One biased qubit and one mode with anisotropic coupling

With Pauli matrices X, Y, Z and an untruncated oscillator a, in units of a's quantum,
H = 0.25X + Z + a†a + [(0.5X + 0.25iY)a† + h.c.].
Bound the ground energy E from below, by sums of squares and by constraints on the ground state's moments.

Bounds are rounded outwards (lower ones down, upper ones up). Gaps and percentages come from the printed numbers, unless stated otherwise.

H is real. A Ritz state with up to 6 quanta gives E ≤ −1.21604299, which is S ≈ 0.185 below the uncoupled level at −1.031. Dropping the square A†A with A = 0.5X + 0.25iY + a leaves −0.3125 + 0.25X + 1.25Z, so E ≥ −1.5873, a gap of 2.0 S.

Any other squares A†A may be dropped too, if what remains acts on the qubit alone. Letting A combine a, a† and qubit operators of the same symmetry gives −1.2314, closing 96% of that gap. Further terms in A, the best pair first, with the runners-up in brackets:
Za and Za†: −1.21678, 99.8% closed (in their place, the pair with Xa would reach about −1.23038 and that with iYa −1.23138).

Pruned and rounded, such a certificate is H = R + Σ Qᵢⱼvᵢ†vⱼ, with Q positive semidefinite and given by its lower triangle:
v = (X, iY, Z, a, a†),
Q = [0.571; −0.5, 0.513; −0.105, 0.125, 0.035; 0.262, 0.007, 0.059, 0.884; 0.238, −0.243, −0.059, 0, 0.116].
Expanding reproduces H's terms with oscillators, here up to adjoints:
Xa: 0.262 + 0.238 = 0.5
iYa: −0.007 − 0.243 = −0.25
a†a: 0.884 + 0.116 = 1
Za: 0.059 − 0.059 = 0
What remains is R = −1.235, so E ≥ −1.235. This short version closes 95% of the first gap.

Allowing every A that is linear in the oscillator is the same as minimizing ⟨H⟩ over moments of degree 2 with all ⟨A†A⟩ ≥ 0, and gives −1.21621. An eigenstate also has ⟨[H, O]⟩ = 0, which that optimum violates. For example, with shares from unrounded bounds:
[H, Xa] = −0.5 + 0.25Z − Xa + 2iYa − 0.5(Za² − Za†a) has the mean 0.0033. Imposed alone, it closes 2.3% of what is left.
[H, iYa] = 0.25 − 0.5Z + 2Xa − iYa − 0.5Za − Za² − Za†a has the mean 0.0035. Imposed alone, it closes 1.5% of what is left.
[H, Za] = −0.25X − 0.5iY − 0.5iYa − Za + 0.5(Xa² − Xa†a) − i(Ya² + Ya†a) has the mean 0.0010. Imposed alone, it closes under 1% of what is left.
A ground state has ⟨O†[H, O]⟩ ≥ 0 as well, since O cannot lower its energy. One case limits the fourth moment:
O = a²: ⟨Xa†²a + 0.5iYa†²a + 2a†²a²⟩ ≤ 0.

In the table O runs over the products whose commutator fits the degree, and ⟨Oᵢ†[H, Oⱼ]⟩ is a positive matrix.
constraints | moments | lower bound | gap/S | time
degree 2: squares | 13 | −1.21621 | 9.0e-4 | 10 ms
and [H, O] | 13 | −1.216135 | 5.0e-4 | 10 ms
and O†[H, O] | 13 | −1.216135 | 5.0e-4 | 20 ms
degree 4: squares alone | 32 | −1.21621 | 9.0e-4 | 20 ms
and O†[H, O] for O = a² | 32 | −1.21604367 | 3.7e-6 | 20 ms
and [H, O] | 32 | −1.21604347 | 2.6e-6 | 20 ms
and O†[H, O] | 32 | −1.21604300* | 5.4e-8 | 20 ms
*Proved, but the solver was too inaccurate to tell whether these constraints give more.
Squares of degree 4 alone gain nothing, as their quartic terms cannot cancel. The solver's residuals are bounded with the ground state's ‖aᵏψ‖ ≤ 0.75ᵏ, which follows from taking those powers for O. Maximizing ⟨H⟩ under the last row's constraints gives E ≤ −1.2160429 with no trial state.

With ⟨H⟩ held below the Ritz bound, the sixth row encloses these moments of the equal mixture of ground states:
moment | first row's optimum (uncertified) | proved
⟨X⟩ | −0.277 | [−0.2769, −0.2768]
⟨Z⟩ | −0.858 | [−0.8583, −0.8582]
⟨Xa⟩ | −0.260 | [−0.2591, −0.2590]
⟨iYa⟩ | 0.203 | [0.2031, 0.2032]
⟨a²⟩ | 0.079 | [0.0787, 0.0788]
⟨a†a⟩ | 0.073 | [0.0720, 0.0721]